Ground-state bootstrap of a loop of three Josephson junctions

Superconducting islands 1 and 2 and the ground, 0, are joined by the junctions 1–0 (area 0.5), 1–2 (area 0.5, flux phase π) and 2–0 (area 0.75). A junction of the default area, 1, has capacitance C and Josephson energy 3, in units of e²/2C. A further capacitance C joins 1–2. H = 4nᵀc⁻¹n + V, where c is the capacitance matrix in units of C, nⱼ = −i ∂/∂φⱼ counts Cooper pairs, with no cut-off, and
  V = −1.5 cos φ₁ − 2.25 cos φ₂ + 1.5 cos(φ₁ − φ₂).
Bound the ground energy E₀ on both sides.

Bounds, including derived ones, are rounded outwards (lower ones down, upper ones up). Gaps and growth factors come from the printed numbers.

Here c = [2, −1.5; −1.5, 2.25], so the charging energy is (36n₁² + 48n₁n₂ + 32n₂²)/9. The ground state is invariant under (φ₁, φ₂) → (−φ₁, −φ₂). For an angle θ, write i[H, θ] = 2κm with [θ, m] = i, and V′ = i[m, V]. The stationarity of m sin tθ is the recursion 2κt⟨m cos tθ m⟩ = ⟨V′ sin tθ⟩ − ½κt³⟨cos tθ⟩. For instance, at t = 1:
  θ = φ₁: κ = 4, m = (3n₁ + 2n₂)/3, V′ = 1.5 sin φ₁ + 1.5 sin φ₂ − 0.5 sin(φ₁ − φ₂)
    ⟨m cos θ m⟩ = (3 − 8⟨cos φ₁⟩ − ⟨cos φ₂⟩ − 3⟨cos 2φ₁⟩ − 3⟨cos(φ₁ + φ₂)⟩ + 3⟨cos(φ₁ − φ₂)⟩ + ⟨cos(2φ₁ − φ₂)⟩)/32
  θ = φ₁ − φ₂: κ = 20/9, m = 0.6n₁ − 0.4n₂, V′ = 0.9 sin φ₁ − 0.9 sin φ₂ − 1.5 sin(φ₁ − φ₂)
    ⟨m cos θ m⟩ = (−135 + 81⟨cos φ₁⟩ + 81⟨cos φ₂⟩ − 200⟨cos(φ₁ − φ₂)⟩ − 81⟨cos(2φ₁ − φ₂)⟩ − 81⟨cos(φ₁ − 2φ₂)⟩ + 135⟨cos(2φ₁ − 2φ₂)⟩)/800
  θ = φ₂: κ = 32/9, m = 0.75n₁ + n₂, V′ = 1.125 sin φ₁ + 2.25 sin φ₂ + 0.375 sin(φ₁ − φ₂)
    ⟨m cos θ m⟩ = (162 − 27⟨cos φ₁⟩ − 256⟨cos φ₂⟩ − 81⟨cos(φ₁ + φ₂)⟩ + 81⟨cos(φ₁ − φ₂)⟩ − 162⟨cos 2φ₂⟩ + 27⟨cos(φ₁ − 2φ₂)⟩)/1024

For a real periodic F, H is the local energy ε = (H exp F)/exp F plus a positive form in the operators ∂ⱼ − ∂ⱼF. Take
  F = 0.24 cos φ₁ + 0.41 cos φ₂ − 0.33 cos(φ₁ − φ₂)
  ∂₁F = −0.24 sin φ₁ + 0.33 sin(φ₁ − φ₂)
  ∂₂F = −0.41 sin φ₂ − 0.33 sin(φ₁ − φ₂)
  ε = (−24077 − 18888 cos φ₁ − 30898 cos φ₂ + 5184 cos 2φ₁ + 11808 cos(φ₁ + φ₂) + 22692 cos(φ₁ − φ₂) + 13448 cos 2φ₂ − 4752 cos(2φ₁ − φ₂) − 5412 cos(φ₁ − 2φ₂) + 5445 cos(2φ₁ − 2φ₂))/45000
A sum of squares proves ε ≥ −1.16, so E₀ ≥ −1.16. With more harmonics,
  F = 0.24 cos φ₁ + 0.47 cos φ₂ − 0.01 cos(φ₁ + φ₂) − 0.38 cos(φ₁ − φ₂) − 0.02 cos 2φ₂ − 0.01 cos(2φ₁ − 2φ₂)
  ε = (−30253 − 15840 cos φ₁ − 16850 cos φ₂ + 5228 cos 2φ₁ + 7128 cos(φ₁ + φ₂) + 15092 cos(φ₁ − φ₂) + 4796 cos 2φ₂ − 720 cos(2φ₁ + φ₂) − 5096 cos(2φ₁ − φ₂) − 2468 cos(φ₁ + 2φ₂) − 5704 cos(φ₁ − 2φ₂) − 3008 cos 3φ₂ + 4 cos(3φ₁ − φ₂) + 29 cos(2φ₁ + 2φ₂) + 3220 cos(2φ₁ − 2φ₂) + 112 cos(φ₁ + 3φ₂) + 604 cos(φ₁ − 3φ₂) + 128 cos 4φ₂ − 288 cos(3φ₁ − 2φ₂) − 376 cos(2φ₁ − 3φ₂) + 760 cos(3φ₁ − 3φ₂) + 32 cos(2φ₁ − 4φ₂) + 20 cos(4φ₁ − 4φ₂))/45000
Now ε ≥ −1.07, so E₀ ≥ −1.07.

At level L, an operator O combines products of up to L of V's exponentials, and of up to L − 1 with one nⱼ. Every state has ⟨O†O⟩ ≥ 0, and the ground state is stationary and has ⟨O†[H, O]⟩ ≥ 0 too. The least and greatest ⟨H⟩ that they allow bound E₀, by exactly checked semidefinite duals. The gap is from the lower bound to the best trial energy, relative to the energy gained from V, −E₀ ≈ 0.895.

L | operators | lower, from ⟨O†O⟩ alone | lower | upper | gap | seconds
1 | 9 | −1.223 | −1.008 | none | 0.13 | 0.04
2 | 33 | −0.907 | −0.89564 | 0.289 | 6.2×10⁻⁴ | 0.2
3 | 75 | −0.89559 | −0.89508963 | 0.069 | 2.3×10⁻⁷ | 3

Trial states give E₀ ≤ −0.697 (a product state) and E₀ ≤ −0.89508942 (all |nⱼ| ≤ 15). The bootstrap's upper bound can't pass about −0.19, the ground energy with n shifted by (0.5, 0), whose commutators are the same. With constraints left out at level 2:

restriction | lower | distance from the best trial energy grows by
no exponential multiplies an nⱼ | −0.913 | ×33
only multiples of one term's angle | −0.8966 | ×2.7
⟨O†[H, O]⟩ ≥ 0 only at level 1, stationarity kept | −0.9047 | ×17
no product of two exponentials | −0.914 | ×34
no new operator uses φ₂ | −0.929 | ×62

The constraints bound other means too. The last two columns are uncertified.

mean of | certified at level 2, with ⟨H⟩ ≤ the trial energy | an optimum of ⟨O†O⟩ ≥ 0 at level 1 | product state
cos φ₁ | [0.084, 0.096] | 0.13 | 0.20
cos(φ₁ − φ₂) | [−0.301, −0.282] | −0.34 | 0.089
cos φ₂ | [0.362, 0.379] | 0.45 | 0.45
n₁² | [0.0707, 0.0770] | 0.071 | 0.020
n₁n₂ | [−0.0649, −0.0583] | −0.056 | 0 within 10⁻⁴
n₂² | [0.1494, 0.1569] | 0.14 | 0.11

O = −0.3 sin φ₁ + 0.3 sin φ₂ − sin(φ₁ − φ₂) has zero mean, ⟨O[H, O]⟩ ≤ 1.672 and ⟨O²⟩ ≥ 0.794, so E₁ − E₀ ≤ 2.106 (diagonalization gives 1.993). With a flux phase of 0 on junction 1–2 instead, level 2 and a trial state put E₀ in [−1.6956, −1.6919], lower by at least 0.796. With a flux phase of π/2 on junction 1–2 instead, level 2 and a trial state put E₀ in [−1.3586, −1.3566], lower by at least 0.461. Second-order perturbation theory gives −1.499, which is provably too low.